Turning an unconverged T2′ solve into a rigorous bound

Example 1: oxaziridine, in 6-31G

Oxaziridine (CH₃NO, SMILES C1NO1). Its nuclei are fixed at these points, in Å:
C −0.018 −0.264 0.716
N 0.162 −0.477 −0.667
O −0.029 0.824 −0.127
H4 0.868 −0.382 1.333
H5 −0.961 −0.522 1.196
H6 −0.7 −0.763 −1.141
We keep 18 electrons in 30 localized RHF/6-31G orbitals, and freeze 6 core electrons. Filled in Hartree–Fock: 1 = σ(C–N), 2 = σ(C–O), 3 = σ(C–H4), 4 = σ(C–H5), 5 = sp(N), 6 = σ(N–O), 7 = σ(N–H6), 8 = sp(O), 9 = p(O). Empty: 10 = σ*(C–N), 11 = σ*(C–O), 12 = σ*(C–H4), 13 = σ*(C–H5), 14 = σ*(N–O), 15 = σ*(N–H6). Outer (empty, and beyond the valence shells): 16–19 = s, px, py, pz on C; 20–23 = s, px, py, pz on N; 24–27 = s, px, py, pz on O; 28 = s on H4; 29 = s on H5; 30 = s on H6.

H is the Hamiltonian in these orbitals, defined by its integrals rounded to doubles, and E₀ is its lowest singlet energy, in this finite basis and not the continuum. Energies are in millihartree, measured from the Hartree–Fock energy, rounded to −168.70223 hartree. Hartree–Fock means the solution that our iterations reach, which need not be the lowest. Bounds are proved, rounding errors included, and other numbers are only computed. The bounds are rounded outwards, and the windows between them come from the printed numbers. A solve can stop short of its optimum, usually by under 0.1 millihartree, so two solves of the same program can differ slightly.

A lower bound L comes from a semidefinite program that writes H − L as a sum of squares, plus terms that vanish at this electron number and spin. The P, Q and G conditions supply the squares O†O in which O is a sum of terms a_p a_q (P), of terms a†_p a†_q (Q), or of terms a†_p a_q and a constant (G). The T2′ condition supplies (C + u)†(C + u) + (C + v)(C + v)†, whose three-body parts cancel. Here C is a sum of cubic terms a†_p a_q a_r, and u and v are sums of single annihilators. We use the doublet part of T2′, in which C has spin ½ and is a sum of terms E_pq a_r, where E_pq = a†_p↑ a_q↑ + a†_p↓ a_q↓. The dual program minimizes the energy over one- and two-electron density matrices that give the vanishing terms a zero mean and no allowed square a negative one. No real state need have these relaxed density matrices.

An upper bound comes from a trial state, for which we try two or more choices of orbitals and starting point, suggested by a rough solve with T2′, and keep the most promising. Apart from the bound, we compute the state's second-order perturbation correction, from a random sample of its terms if there are too many to sum.

A selected-CI trial state of about 1 million determinants in localized orbitals gives E₀ ≤ −345.2, and second-order perturbation theory would lower its energy by 5.9. P, Q and G give E₀ ≥ −454.8, so the window between the bounds is 109.6 wide.

An iterative solver never satisfies the identity exactly. Any coefficients prove some bound. Subtract the Q, G and T2′ squares and the vanishing terms from H, choosing the latter so that no one-electron part is left. What remains is a constant c plus a sum over pairs of electrons of one two-electron operator K, which in an exact certificate would be the Gram matrix of the P squares. Each pair contributes at least K's lowest eigenvalue λ for its spin. A singlet of N = 18 electrons has N(N + 2)/8 = 45 singlet pairs and 3N(N − 2)/8 = 108 triplet pairs. So E₀ ≥ c + 45 λ(singlet) + 108 λ(triplet). In the tables we round c and each λ down, and work out that bound from them.

We add T2′, and solve with an augmented Lagrangian method that works on the squares' coefficients directly. It penalizes the identity's squared error, its Lagrange multipliers are the density matrices, and each step is one quasi-Newton update. We stop after various numbers of steps. The energy of the density matrices is no bound, as they aren't yet feasible or optimal.
steps | energy of the density matrices | c | λ(singlet) | λ(triplet) | E₀ ≥
20 | −338.4 | −1192.44 | −41.6 | −26.2 | −5894.1
45 | −352.6 | −494.94 | −11.3 | −2.94 | −1321.0
75 | −353.7 | −376.50 | −2.87 | −1.36 | −652.6
115 | −356.4 | −353.26 | −1.95 | −0.668 | −513.2
165 | −355.2 | −348.61 | −2.11 | −0.533 | −501.2
225 | −354.5 | −352.16 | −2.10 | −0.338 | −483.2
380 | −354.7 | −354.54 | −0.190 | −0.0287 | −366.2

Look at step 45, where the eigenvalues cost about 45·11.3 + 108·2.94 = 826.0. That assumes that every pair sits in K's lowest eigenvector. Here are its three lowest for each spin, with their largest components on pairs of orbitals, and the number of pairs that the trial state has in each.
spin | eigenvalue | largest components | pairs in the trial state
singlet | −11.3 | 0.67 (14,14) − 0.37 (6,6) + 0.30 (14,10) | 0.38
singlet | −7.23 | 0.51 (11,11) − 0.39 (11,10) − 0.29 (2,2) | 0.24
singlet | −5.62 | 0.53 (15,15) − 0.40 (7,7) + 0.37 (21,15) | 0.33
triplet | −2.94 | 0.52 (14,9) + 0.48 (10,9) − 0.34 (11,9) | 0.52
triplet | −2.68 | 0.48 (11,8) − 0.37 (14,8) − 0.25 (24,2) | 0.26
triplet | −2.52 | 0.41 (14,1) + 0.37 (10,6) − 0.33 (14,5) | 0.14

One remedy bounds the remainder with P, Q and G in place of P alone. We hold that step's T2′ squares fixed, multiply their sum by a factor θ, and solve the cheaper program for the other squares. Taking θ below 1 leaves a share of H to absorb the error. For an exact certificate it would cost at most (1 − θ) times the gain of T2′ over P, Q and G.
θ | E₀ ≥ | window
1 | −533.2 | 188.0
0.99 | −465.8 | 120.6
0.98 | −428.5 | 83.3
0.95 | −382.2 | 37.0
0.9 | −371.5 | 26.3

Another remedy repairs the identity. From step 45 we stop optimizing the bound, and only minimize the identity's squared error over the coefficients of all the squares.
repair steps | c | λ(singlet) | λ(triplet) | E₀ ≥
2 | −422.18 | −6.51 | −1.25 | −850.2
5 | −387.23 | −3.95 | −0.863 | −658.2
10 | −357.08 | −1.23 | −0.327 | −447.8
20 | −357.50 | −0.0902 | −0.0217 | −364.0
40 | −357.24 | −0.0005 | −0.0002 | −357.3
80 | −357.24 | −0.0001 | −0.0001 | −357.3

Such a direct repair can cost the bound more than it needs to. A gradual one first goes on optimizing with the density matrices held fixed, while it raises the penalty on the error in three stages of 40 steps. Here are both, from each stop. From the 30th repair step on we check the bound now and then, until the error is negligible or we reach 300 steps, and give the best.
steps | E₀ ≥, after a direct repair | after a gradual one
20 | −395.6 | −358.2
45 | −357.3 | −355.5
75 | −355.3 | −355.1
115 | −354.9 | −354.8
165 | −354.7 | −354.7
225 | −354.7 | −354.6
380 | −354.6 | −354.6
A converged solve gives E₀ ≥ −354.6, a window of 9.4.

Example 2: thioketene with its C1–C2–S angle at 120°, in 6-31G

The definitions and methods carry over from above, with every symbol now referring to this example.

Thioketene (C₂H₂S, SMILES C=C=S, with its heavy atoms numbered from the left), with its C1–C2–S angle set to 120°. Its nuclei are fixed at these points, in Å:
C1 0.39 1.457 0
C2 −0.499 0.518 0
S −0.056 −0.974 0
H4 0.112 2.496 0
H5 1.443 1.236 0
We keep 16 electrons in 28 localized RHF/6-31G orbitals, and freeze 14 core electrons. Filled in Hartree–Fock: 1 = σ(C1–C2), 2 = πz(C1–C2), 3 = σ(C1–H4), 4 = σ(C1–H5), 5 = σ(C2–S), 6 = π(C2–S), 7 = s(S), 8 = pz(S). Empty: 9 = σ*(C1–C2), 10 = πz*(C1–C2), 11 = σ*(C1–H4), 12 = σ*(C1–H5), 13 = σ*(C2–S), 14 = π*(C2–S). Outer (empty, and beyond the valence shells): 15–18 = s, px, py, pz on C1; 19–22 = s, px, py, pz on C2; 23–26 = s, px, py, pz on S; 27 = s on H4; 28 = s on H5.

Energies are in millihartree, measured from the Hartree–Fock energy, rounded to −474.19450 hartree.

A selected-CI trial state of about 1 million determinants in localized orbitals gives E₀ ≤ −278.4, and second-order perturbation theory would lower its energy by 3.2. P, Q and G give E₀ ≥ −380.1, so the window between the bounds is 101.7 wide.

A singlet of N = 16 electrons has N(N + 2)/8 = 36 singlet pairs and 3N(N − 2)/8 = 84 triplet pairs. So E₀ ≥ c + 36 λ(singlet) + 84 λ(triplet).

We add T2′, and solve with an augmented Lagrangian method that works on the squares' coefficients directly. We stop after various numbers of steps.
steps | energy of the density matrices | c | λ(singlet) | λ(triplet) | E₀ ≥
20 | −264.5 | −1049.43 | −46.5 | −22.0 | −4571.5
45 | −287.4 | −420.30 | −22.0 | −5.04 | −1635.7
75 | −284.3 | −308.08 | −7.68 | −1.46 | −707.2
115 | −285.2 | −286.44 | −3.87 | −0.930 | −503.9
165 | −284.3 | −286.56 | −1.76 | −0.557 | −396.8
225 | −285.0 | −286.66 | −1.42 | −0.297 | −362.8
380 | −285.2 | −285.54 | −0.624 | −0.0505 | −312.3
620 | −285.3 | −285.11 | −0.707 | −0.0405 | −314.0

Look at step 45, where the eigenvalues cost about 36·22.0 + 84·5.04 = 1215.4.
spin | eigenvalue | largest components | pairs in the trial state
singlet | −22.0 | 0.65 (14,14) − 0.44 (6,6) + 0.35 (14,9) | 0.42
singlet | −13.9 | 0.86 (10,10) − 0.32 (2,2) − 0.16 (22,10) | 0.23
singlet | −12.0 | 0.87 (14,10) + 0.29 (10,9) − 0.17 (13,10) | 0.045
triplet | −5.04 | 0.61 (14,5) − 0.57 (13,6) − 0.26 (14,1) | 0.20
triplet | −4.79 | 0.85 (14,10) − 0.19 (13,10) − 0.18 (10,9) | 0.13
triplet | −4.16 | 0.39 (10,6) + 0.39 (14,8) − 0.37 (10,1) | 0.31

One remedy bounds the remainder with P, Q and G in place of P alone.
θ | E₀ ≥ | window
1 | −510.8 | 232.4
0.995 | −489.9 | 211.5
0.98 | −450.2 | 171.8
0.95 | −415.0 | 136.6
0.9 | −378.2 | 99.8

Another remedy repairs the identity. From step 45 we stop optimizing the bound, and only minimize the identity's squared error over the coefficients of all the squares.
repair steps | c | λ(singlet) | λ(triplet) | E₀ ≥
2 | −365.78 | −17.0 | −2.76 | −1209.7
5 | −319.87 | −9.95 | −2.26 | −868.0
10 | −304.85 | −4.19 | −0.606 | −506.6
20 | −308.12 | −0.686 | −0.141 | −344.7
40 | −307.60 | −0.0079 | −0.0020 | −308.1
80 | −307.60 | −0.0001 | −0.0001 | −307.7

steps | E₀ ≥, after a direct repair | after a gradual one
20 | −367.4 | −289.2
45 | −307.6 | −286.5
75 | −290.1 | −285.9
115 | −286.0 | −285.6
165 | −285.5 | −285.4
225 | −285.4 | −285.4
380 | −285.3 | −285.3
620 | −285.3 | −285.3
A converged solve gives E₀ ≥ −285.3, a window of 6.9.

Example 3: dichlorosilylene, in 3-21G

The definitions and methods carry over from above, with every symbol now referring to this example.

Dichlorosilylene (Cl₂Si, SMILES Cl[Si]Cl, with its heavy atoms numbered from the left). Its nuclei are fixed at these points, in Å:
Cl1 0 −1.584 0.38
Si 0 0 −0.924
Cl3 0 1.584 0.38
We keep 18 electrons in 24 localized RHF/3-21G orbitals, and freeze 30 core electrons. Filled in Hartree–Fock: 1 = s(Cl1), 2 = px(Cl1), 3 = p(Cl1), 4 = σ(Cl1–Si), 5 = s(Si), 6 = σ(Si–Cl3), 7 = s(Cl3), 8 = px(Cl3), 9 = p(Cl3). Empty: 10 = σ*(Cl1–Si), 11 = px(Si), 12 = σ*(Si–Cl3). Outer (empty, and beyond the valence shells): 13–16 = s, px, py, pz on Cl1; 17–20 = s, px, py, pz on Si; 21–24 = s, px, py, pz on Cl3.

Energies are in millihartree, measured from the Hartree–Fock energy, rounded to −1202.04224 hartree.

A selected-CI trial state of about 1 million determinants in localized orbitals gives E₀ ≤ −153.9, and second-order perturbation theory would lower its energy by 0.87. P, Q and G give E₀ ≥ −203.5, so the window between the bounds is 49.6 wide.

A singlet of N = 18 electrons has N(N + 2)/8 = 45 singlet pairs and 3N(N − 2)/8 = 108 triplet pairs. So E₀ ≥ c + 45 λ(singlet) + 108 λ(triplet).

We add T2′, and solve with an augmented Lagrangian method that works on the squares' coefficients directly. We stop after various numbers of steps.
steps | energy of the density matrices | c | λ(singlet) | λ(triplet) | E₀ ≥
20 | −152.6 | −642.66 | −33.4 | −12.9 | −3538.9
45 | −154.9 | −259.69 | −8.46 | −2.51 | −911.5
75 | −155.4 | −164.23 | −2.52 | −1.01 | −386.8
115 | −155.3 | −153.01 | −1.02 | −0.480 | −250.8
165 | −156.2 | −158.31 | −1.46 | −0.291 | −255.5
225 | −156.5 | −154.49 | −0.753 | −0.269 | −217.5
380 | −156.3 | −156.43 | −0.0804 | −0.0131 | −161.5

Look at step 75, where the eigenvalues cost about 45·2.52 + 108·1.01 = 222.5.
spin | eigenvalue | largest components | pairs in the trial state
singlet | −2.52 | 0.61 (5,5) − 0.40 (11,11) + 0.31 (2,2) | 0.79
singlet | −1.93 | 0.67 (7,3) − 0.33 (9,3) − 0.29 (6,3) | 0.86
singlet | −1.83 | 0.81 (11,3) − 0.33 (8,3) + 0.23 (3,2) | 0.23
triplet | −1.01 | 0.61 (18,3) − 0.46 (18,9) − 0.26 (18,4) | 0.022
triplet | −0.954 | 0.60 (23,8) − 0.43 (9,8) + 0.42 (21,8) | 0.60
triplet | −0.893 | 0.46 (9,8) + 0.44 (21,8) + 0.38 (24,8) | 0.78

One remedy bounds the remainder with P, Q and G in place of P alone.
θ | E₀ ≥ | window
1 | −180.4 | 26.5
0.995 | −165.6 | 11.7
0.99 | −162.9 | 9.0
0.98 | −161.2 | 7.3
0.95 | −160.3 | 6.4

Another remedy repairs the identity. From step 75 we stop optimizing the bound, and only minimize the identity's squared error over the coefficients of all the squares.
repair steps | c | λ(singlet) | λ(triplet) | E₀ ≥
2 | −162.50 | −1.73 | −0.540 | −298.7
5 | −158.11 | −0.558 | −0.160 | −200.5
10 | −156.60 | −0.0711 | −0.0420 | −164.4
20 | −156.73 | −0.0012 | −0.0005 | −156.9
40 | −156.73 | −0.0001 | −0.0001 | −156.8

steps | E₀ ≥, after a direct repair | after a gradual one
20 | −175.8 | −157.5
45 | −159.0 | −156.8
75 | −156.8 | −156.6
115 | −156.5 | −156.5
165 | −156.4 | −156.4
225 | −156.4 | −156.4
380 | −156.4 | −156.4
A converged solve gives E₀ ≥ −156.4, a window of 2.5.